Moments of a positive wave function for a sextic potential in five dimensions

(a) A particle in five dimensions has H = −∇² + V with V = r⁶/4 + r⁴ − 2r² (ħ²/2m = 1). E₀ is its lowest energy with angular momentum ℓ = 1. Enclose E₀ by the method of Handy and Bessis, with no trial state.
(b) As in (a), with V = 4r⁶ + 4r⁴ − 2r².

Bounds are rounded outwards (lower ones down, upper ones up). Gaps and percentages come from the rounded numbers as printed.

(a) Writing ψ = rYf(r), with Y a spherical harmonic, makes f a radial function in 7 dimensions, with ∇²f = f″ + 6f′/r and weight r⁶.

The lowest eigenfunction f is positive, so μₙ = (r²ⁿ e^(−r⁴/8 − r²/2), f) are moments of a positive measure; set μ₀ = 1. Moving H onto the test function gives Eμₙ = (H(r²ⁿ e^(−r⁴/8 − r²/2)), f), which fixes each next moment.

Eμ₀ = 7μ₀ + 3μ₁/2 gives μ₁ = (2E − 14)/3. Now μ₁ ≥ 0, that is E ≥ 7.

Eμ₁ = −14μ₀ + 11μ₁ + 7μ₂/2 gives μ₂ = (4E² − 72E + 392)/21. By Cauchy–Schwarz, μ₀μ₂ − μ₁² ≥ 0, that is −4E² + 44E − 49 ≥ 0. Its real zeros are near 1.26 and 9.7426. It is negative for E ≥ 9.75, so E₀ < 9.75.

Eμ₂ = −36μ₁ + 15μ₂ + 11μ₃/2 gives μ₃ = (8E³ − 264E² + 3952E − 18816)/231. By Cauchy–Schwarz, μ₁μ₃ − μ₂² ≥ 0, that is −4E⁴ + 116E³ − 645E² − 1862E + 9604 ≥ 0. Its real zeros are near −3.82, 3.34, 9.3340 and 20.1. It is negative on [7, 9.33], so E₀ > 9.33.

Eμ₃ = −66μ₂ + 19μ₃ + 15μ₄/2 gives μ₄ = (16E⁴ − 832E³ + 23744E² − 292352E + 1284192)/3465. By Cauchy–Schwarz, μ₂μ₄ − μ₃² ≥ 0, that is −4E⁶ + 220E⁵ − 3457E⁴ + 8740E³ + 111470E² − 732452E + 3543876 ≥ 0. Its real zeros are near −6.79, 9.56398, 20.6 and 27.7. It is negative on [9.564, 9.75], so E₀ < 9.564.

So 9.330 ≤ E₀ ≤ 9.564, a gap of 2.3% of the height above the bottom of the well (10.3). Numerically (uncertified) E₀ ≈ 9.4779. On the same scale the lower bounds 7.000 and 9.330 miss it by 24% and 1.4%, and the upper bounds 9.750 and 9.564 by 2.6% and 0.84%.

(b) The lowest eigenfunction f is positive, so μₙ = (r²ⁿ e^(−r⁴/2 − r²/2), f) are moments of a positive measure; set μ₀ = 1. Moving H onto the test function gives Eμₙ = (H(r²ⁿ e^(−r⁴/2 − r²/2)), f), which fixes each next moment.

Eμ₀ = 7μ₀ + 15μ₁ gives μ₁ = (E − 7)/15. Now μ₁ ≥ 0, that is E ≥ 7.

Eμ₁ = −14μ₀ + 11μ₁ + 23μ₂ gives μ₂ = (E² − 18E + 287)/345. By Cauchy–Schwarz, μ₀μ₂ − μ₁² ≥ 0, that is −4E² + 26E + 1589 ≥ 0. Its real zeros are near −16.9 and 23.444. It is negative for E ≥ 23.5, so E₀ < 23.5.

Eμ₂ = −36μ₁ + 15μ₂ + 31μ₃ gives μ₃ = (E³ − 33E² + 1385E − 10101)/10695. By Cauchy–Schwarz, μ₁μ₃ − μ₂² ≥ 0, that is −4E⁴ + 98E³ + 4665E² − 67508E − 463589 ≥ 0. Its real zeros are near −29.6, −5.23, 18.152 and 41.2. It is negative on [7, 18.1], so E₀ > 18.1.

So 18.1 ≤ E₀ ≤ 23.5, a gap of 26% of the height above the bottom of the well (20.9). Numerically (uncertified) E₀ ≈ 20.65. On the same scale the lower bounds 7.0 and 18.1 miss it by 65% and 12%, and the upper by 14%.